Heisenberg network of six spins with a mode that stretches one bond and shortens another

With Pauli matrices X, Y, Z, and no cut-off on the quanta, whose energy is the unit,
H = h + a†a + gV(a + a†), g = 0.3,
h = 0.5(X₁X₂ + Y₁Y₂ + Z₁Z₂ + X₂X₃ + Y₂Y₃ + Z₂Z₃ + X₂X₄ + Y₂Y₄ + Z₂Z₄ + X₂X₅ + Y₂Y₅ + Z₂Z₅ + X₃X₄ + Y₃Y₄ + Z₃Z₄ + X₃X₅ + Y₃Y₅ + Z₃Z₅ + X₃X₆ + Y₃Y₆ + Z₃Z₆ + X₄X₅ + Y₄Y₅ + Z₄Z₅ + X₄X₆ + Y₄Y₆ + Z₄Z₆),
V = X₂X₃ + Y₂Y₃ + Z₂Z₃ − X₄X₅ − Y₄Y₅ − Z₄Z₅.
Enclose the lowest energy E.

Bounds are rounded outwards (lower ones down, upper ones up). Gaps come from the printed numbers.

h has the lowest level −5.209. With |A|² = A†A, dropping |a + gV|² leaves h − 0.09V² ≥ −5.998, where
V² = 6 − 2(X₂X₃ + Y₂Y₃ + Z₂Z₃ + X₄X₅ + Y₄Y₅ + Z₄Z₅) − 2(X₂X₃X₄X₅ + X₂X₃Y₄Y₅ + X₂X₃Z₄Z₅ + Y₂Y₃X₄X₅ + Y₂Y₃Y₄Y₅ + Y₂Y₃Z₄Z₅ + Z₂Z₃X₄X₅ + Z₂Z₃Y₄Y₅ + Z₂Z₃Z₄Z₅).
The bound ignores the commutators
C = [h, V] = −i(X₁Y₂Z₃ − X₁Z₂Y₃ − Y₁X₂Z₃ + Y₁Z₂X₃ + Z₁X₂Y₃ − Z₁Y₂X₃ − X₂Y₃Z₆ + X₂Z₃Y₆ + Y₂X₃Z₆ − Y₂Z₃X₆ − Z₂X₃Y₆ + Z₂Y₃X₆ − X₄Y₅Z₆ + X₄Z₅Y₆ + Y₄X₅Z₆ − Y₄Z₅X₆ − Z₄X₅Y₆ + Z₄Y₅X₆),
D = [V, C] = −4(X₁X₂ + Y₁Y₂ + Z₁Z₂ − X₁X₃ − Y₁Y₃ − Z₁Z₃ − X₂X₆ − Y₂Y₆ − Z₂Z₆ + X₃X₆ + Y₃Y₆ + Z₃Z₆ + X₄X₆ + Y₄Y₆ + Z₄Z₆ − X₅X₆ − Y₅Y₆ − Z₅Z₆),
C†C = 18 − 2(X₁X₂ + Y₁Y₂ + Z₁Z₂ + X₁X₃ + Y₁Y₃ + Z₁Z₃ + X₂X₆ + Y₂Y₆ + Z₂Z₆ + X₃X₆ + Y₃Y₆ + Z₃Z₆ + X₄X₅ + Y₄Y₅ + Z₄Z₅ + X₄X₆ + Y₄Y₆ + Z₄Z₆ + X₅X₆ + Y₅Y₆ + Z₅Z₆) − 4(X₁X₆ + Y₁Y₆ + Z₁Z₆ + X₂X₃ + Y₂Y₃ + Z₂Z₃) + 4(X₁X₂X₃X₆ + Y₁Y₂Y₃Y₆ + Z₁Z₂Z₃Z₆) + 2(X₁X₂Y₃Y₆ + X₁X₂Z₃Z₆ + X₁Y₂X₃Y₆ + X₁Z₂X₃Z₆ + Y₁X₂Y₃X₆ + Y₁Y₂X₃X₆ + Y₁Y₂Z₃Z₆ + Y₁Z₂Y₃Z₆ + Z₁X₂Z₃X₆ + Z₁Y₂Z₃Y₆ + Z₁Z₂X₃X₆ + Z₁Z₂Y₃Y₆ + X₂Y₃X₄Y₅ − X₂Y₃Y₄X₅ + X₂Z₃X₄Z₅ − X₂Z₃Z₄X₅ − Y₂X₃X₄Y₅ + Y₂X₃Y₄X₅ + Y₂Z₃Y₄Z₅ − Y₂Z₃Z₄Y₅ − Z₂X₃X₄Z₅ + Z₂X₃Z₄X₅ − Z₂Y₃Y₄Z₅ + Z₂Y₃Z₄Y₅) − 2(X₁Y₂Z₃X₄Y₅Z₆ − X₁Y₂Z₃X₄Z₅Y₆ − X₁Y₂Z₃Y₄X₅Z₆ + X₁Y₂Z₃Y₄Z₅X₆ + X₁Y₂Z₃Z₄X₅Y₆ − X₁Y₂Z₃Z₄Y₅X₆ − X₁Z₂Y₃X₄Y₅Z₆ + X₁Z₂Y₃X₄Z₅Y₆ + X₁Z₂Y₃Y₄X₅Z₆ − X₁Z₂Y₃Y₄Z₅X₆ − X₁Z₂Y₃Z₄X₅Y₆ + X₁Z₂Y₃Z₄Y₅X₆ − Y₁X₂Z₃X₄Y₅Z₆ + Y₁X₂Z₃X₄Z₅Y₆ + Y₁X₂Z₃Y₄X₅Z₆ − Y₁X₂Z₃Y₄Z₅X₆ − Y₁X₂Z₃Z₄X₅Y₆ + Y₁X₂Z₃Z₄Y₅X₆ + Y₁Z₂X₃X₄Y₅Z₆ − Y₁Z₂X₃X₄Z₅Y₆ − Y₁Z₂X₃Y₄X₅Z₆ + Y₁Z₂X₃Y₄Z₅X₆ + Y₁Z₂X₃Z₄X₅Y₆ − Y₁Z₂X₃Z₄Y₅X₆ + Z₁X₂Y₃X₄Y₅Z₆ − Z₁X₂Y₃X₄Z₅Y₆ − Z₁X₂Y₃Y₄X₅Z₆ + Z₁X₂Y₃Y₄Z₅X₆ + Z₁X₂Y₃Z₄X₅Y₆ − Z₁X₂Y₃Z₄Y₅X₆ − Z₁Y₂X₃X₄Y₅Z₆ + Z₁Y₂X₃X₄Z₅Y₆ + Z₁Y₂X₃Y₄X₅Z₆ − Z₁Y₂X₃Y₄Z₅X₆ − Z₁Y₂X₃Z₄X₅Y₆ + Z₁Y₂X₃Z₄Y₅X₆).

Eigenstates have ⟨[H, Va]⟩ = ⟨(C − V)a − gV²⟩ = 0. Adding cg times this and its adjoint turns the square into |a + g(1 − c)V − gcC|², and leaves h − g²[(1 + c²)V² − c(1 − c)D + c²C†C]. Its lowest level, a lower bound on E for any c, is at least −5.868 at c = 0.05, −5.783 at 0.1, −5.744 at 0.15, −5.751 at 0.2 and −5.809 at 0.25 (near the best of eleven values tried, 20 ms in all). For c = 0.15 the operator is
h − 0.092025V² + 0.011475D − 0.002025C†C.

The adiabatic bound works with the coordinate q = (a + a†)/2 instead. The zero-point energy of an oscillator of frequency κ gives a†a ≥ (1 − κ²)q² − (1 − κ)/2, and what is left can be minimized at each q. The lowest level of h + 0.6qV is concave in q, so it lies above its chords, and its slope is at most 2.46 in size. At q = −1.6, −1.4, …, 1.6 it is at least −7.678, −7.283, −6.903, −6.542, −6.205, −5.896, −5.623, −5.391, −5.21, −5.088, −5.038, −5.074, −5.202, −5.419, −5.708, −6.049, −6.445. With κ = 0.3 the worst piece is −4.857 + 1.685q + 0.91q² − 0.35, at q ≈ −0.926, so E ≥ −5.988. A finer and wider grid gives −5.984 at κ = 0.3, and a coherent state at q = −0.8 gives E ≤ −5.564.

Ritz gives −5.475 with 1 quantum, −5.584 with 2, −5.6448 with 4 and −5.6503441 with 8. From below, E ≥ x if every 64×64 pivot Fₙ = h + n − x − (n + 1)g²VFₙ₊₁⁻¹V is positive, where a completed square shows Fₙ ≥ n/2 for large n. With that and Ritz at 19 quanta, E is in [−5.6503498, −5.6503497] (0.1 s). Relative to the shift from h's level (≈ 0.441) the gaps are 79% (square), 21% (commutator) and 76% (adiabatic).

uncertified means | h | V² | D | C†C
lowest level at c = 0 | −5.09 | 10.07 | 33.80 | 51.63
at c = 0.15 | −5.04 | 10.53 | 32.64 | 53.73
Ritz state, with ⟨a†a⟩ ≈ 0.59 | −4.92 | 10.65 | 30.31 | 59.28

As g varies, with the lower bounds on the left:
g | square | commutator (c) | adiabatic (κ) | E | coherent state
0.075 | −5.252 | −5.235 (0.2) | −5.321 (0.88) | [−5.228, −5.227] | −5.218
0.15 | −5.384 | −5.316 (0.2) | −5.469 (0.7) | [−5.287, −5.286] | −5.254
0.225 | −5.624 | −5.472 (0.15) | −5.672 (0.5) | [−5.410, −5.409] | −5.342
0.3 | −5.998 | −5.744 (0.15) | −5.984 (0.3) | [−5.651, −5.650] | −5.564
0.45 | −7.283 | −6.939 (0.1) | −7.284 (0.1) | [−6.847, −6.846] | −6.804
0.6 | −9.426 | −9.176 (0.05) | −9.573 (0.05) | [−9.099, −9.098] | −9.083